Order of two Bloch levels at Γ in a rectangular lattice with plane group p2gg

A particle in the infinite continuum has H = −∇² + V, with

V = C₁ − 0.5 C₂ − 0.6 C₃
C₁ = cos x cos y
C₂ = cos 2x
C₃ = sin x sin 2y

The coordinates are the phases bᵢ·r of the cell's reciprocal basis, so ∇² = ∂x² + 1.5∂y², with energies in units of ħ²b₁²/2m. Reciprocal vectors G = (h, j) have integer entries, and |G|² = h² + 1.5j².

At Bloch vector k = (0, 0), sector A is even under (x, y) → (−x + π, y + π), and odd under (x + π, −y + π). Sector B is even under (−x, −y), and odd under (−x + π, y + π). Bound their lowest levels, E_A and E_B, and Δ = E_B − E_A.

Bounds are rounded outwards (lower ones down, upper ones up). Percentages, and bounds on Δ for this V, come from the printed numbers.

Term by term V ≥ −(1×1 + 0.5×1 + 0.6×1) = −2.1, and subdividing the cell proves V ≥ v = −1.51.

Sector A has symmetrized waves of kinetic energy 1, 2.5, 5.5, …, of which twelve are needed.

function | kinetic energy t | mean square
f₁ = sin x | 1 | 1/2
f₂ = cos x sin y | 2.5 | 1/4
f₃ = sin 2x cos y | 5.5 | 1/4
f₄ = sin 2y | 6 | 1/2
f₅ = sin x cos 2y | 7 | 1/4
f₆ = sin 3x | 9 | 1/2
f₇ = cos 2x sin 2y | 10 | 1/4
f₈ = cos 3x sin y | 10.5 | 1/4
f₉ = cos x sin 3y | 14.5 | 1/4
f₁₀ = sin 3x cos 2y | 15 | 1/4
f₁₁ = sin 4x cos y | 17.5 | 1/4
f₁₂ = cos 3x sin 3y | 22.5 | 1/4

C₁f₁ = (1/2) f₃
C₂f₁ = −(1/2) f₁ + (1/2) f₆
C₃f₁ = (1/2) f₄ − (1/2) f₇
Vf₁ = 0.25 f₁ + 0.5 f₃ − 0.3 f₄ − 0.25 f₆ + 0.3 f₇
C₁f₃ = (1/4) f₁ + (1/4) f₅ + (1/4) f₆ + (1/4) f₁₀
C₂f₃ = (1/2) f₁₁
C₃f₃ = (1/4) f₂ − (1/4) f₈ + (1/4) f₉ − (1/4) f₁₂
Vf₃ = 0.25 f₁ − 0.15 f₂ + 0.25 f₅ + 0.25 f₆ + 0.15 f₈ − 0.15 f₉ + 0.25 f₁₀ − 0.25 f₁₁ + 0.15 f₁₂

So f₁ has energy θ = 1 + 0.25 = 1.25, and squared couplings (after normalization) w₃ = 0.5²/2 = 0.125, w₄ = 0.3² = 0.09, w₆ = 0.25² = 0.0625 and w₇ = 0.3²/2 = 0.045. Orthogonal to f₁ and f₃, H ≥ t + v ≥ 2.5 − 1.51 = 0.99. So E = 0.984 is a lower bound if the Schur complement of H − E on f₁ and f₃ is nonnegative. Each other function lowers that by at most the product of its couplings over t + v − E, which leaves 1/2 × [[a, b], [b, c]], with
a = 0.266 − 0.09/3.506 − 0.0625/6.506 − 0.045/7.506 ≥ 0.2247
c = 2.258 − 0.01125/0.006 − 0.03125/4.506 − 0.0625/6.506 − 0.01125/8.006 − 0.01125/12.006 − 0.03125/12.506 − 0.03125/15.006 − 0.01125/20.006 ≥ 0.3589
|b| = |0.25 + 0.0625/6.506| ≤ 0.2597
As a > 0 and ac ≥ b², E_A ≥ 0.984. From above, f₁ + u f₃ has energy (1.25 + 0.5 u + 2.75 u²)/(1 + 0.5 u²), and u = −0.12 gives E_A ≤ 1.221.

Sector B starts at t = 1, 1.5, 2.5, …, of which eight are needed.

function | t | mean square
g₁ = cos x | 1 | 1/2
g₂ = cos y | 1.5 | 1/2
g₃ = sin x sin y | 2.5 | 1/4
g₄ = cos 2x cos y | 5.5 | 1/4
g₅ = cos x cos 2y | 7 | 1/4
g₆ = cos 3x | 9 | 1/2
g₇ = sin 2x sin 2y | 10 | 1/4
g₈ = sin x sin 3y | 14.5 | 1/4

C₁g₁ = (1/2) g₂ + (1/2) g₄
C₂g₁ = (1/2) g₁ + (1/2) g₆
C₃g₁ = (1/2) g₇
Vg₁ = −0.25 g₁ + 0.5 g₂ + 0.5 g₄ − 0.25 g₆ − 0.3 g₇
C₁g₂ = (1/2) g₁ + (1/2) g₅
C₂g₂ = g₄
C₃g₂ = (1/2) g₃ + (1/2) g₈
Vg₂ = 0.5 g₁ − 0.3 g₃ − 0.5 g₄ + 0.5 g₅ − 0.3 g₈

Here θ = 1 − 0.25 = 0.75, and w₂ = 0.5² = 0.25, w₄ = 0.5²/2 = 0.125, w₆ = 0.25² = 0.0625 and w₇ = 0.3²/2 = 0.045. Keeping g₁ and g₂, with E = 0.4 below 2.5 − 1.51:
a = 0.35 − 0.125/3.59 − 0.0625/7.09 − 0.045/8.09 ≥ 0.3
c = 1.1 − 0.045/0.59 − 0.125/3.59 − 0.125/5.09 − 0.045/12.59 ≥ 0.96
|b| = |0.5 + 0.125/3.59| ≤ 0.535
As a > 0 and ac ≥ b², E_B ≥ 0.4. From above, g₁ + u g₂ has energy (0.75 + u + 1.5 u²)/(1 + u²), and u = −0.5 gives E_B ≤ 0.50.

So far −0.821 ≤ Δ ≤ −0.484, which already puts B lower. Now let P project on a sector's n functions of least kinetic energy, listed above or not. Ritz's upper bound ignores the rest. Schur's lower bound keeps the couplings to them, but lowers V to −1.51 among them. Aronszajn's lowers W = V + 1.51 ≥ 0 to WP(PWP)⁻¹PW, and also bounds the second level, which Temple's inequality needs.

sector | n | Ritz (upper) | Schur | Aronszajn | Temple | (upper − best lower)/splitting | time
A | 1 | 1.25 | 0.98 | 0.98 | no bound | 36% | 3 ms
A | 3 | 1.221 | 1.173 | 1.176 | 0.996 | 6.0% | 3 ms
A | 7 | 1.18762 | 1.18736 | 1.18737 | 1.18414 | 0.033% | 3 ms
A | 17 | 1.18739290 | 1.18739255 | 1.18739255 | 1.18738255 | 4.6×10⁻⁵% | 4 ms
B | 1 | 0.75 | −0.27 | −0.11 | −1.34 | 114% | 3 ms
B | 3 | 0.496 | 0.416 | 0.423 | 0.205 | 9.7% | 3 ms
B | 7 | 0.43541 | 0.43448 | 0.43450 | 0.42611 | 0.12% | 3 ms
B | 17 | 0.4345926 | 0.4345906 | 0.4345906 | 0.4345506 | 0.00027% | 4 ms

Hence −0.75280230 ≤ Δ ≤ −0.75279995, and B is lower. Among all the levels at this k (uncertified), E_A is band 3 and E_B is band 2.

First-order perturbation theory gives Δ = −0.5. Second order gives 1.25 − 0.125/4.5 − 0.09/5 − 0.0625/8 − 0.045/9 ≈ 1.1914 for A, which is provably too high, by about 0.53% of |Δ|. For B it gives 0.75 − 0.25/0.5 − 0.125/4.5 − 0.0625/8 − 0.045/9 ≈ 0.2094, which is provably too low, by about 30% of |Δ|.

With λV in place of V, the two unrounded second-order sums predict Δ ≈ −0.5 λ − 0.482 λ².

λ | predicted | certified Δ
−1 | 0.0180 | [0.134, 0.135]
0.25 | −0.155 | [−0.152, −0.151]
0.5 | −0.371 | [−0.338, −0.337]
1 | −0.982 | [−0.753, −0.752]
2 | −2.93 | [−1.59, −1.58]
4 | −9.71 | [−2.65, −2.64]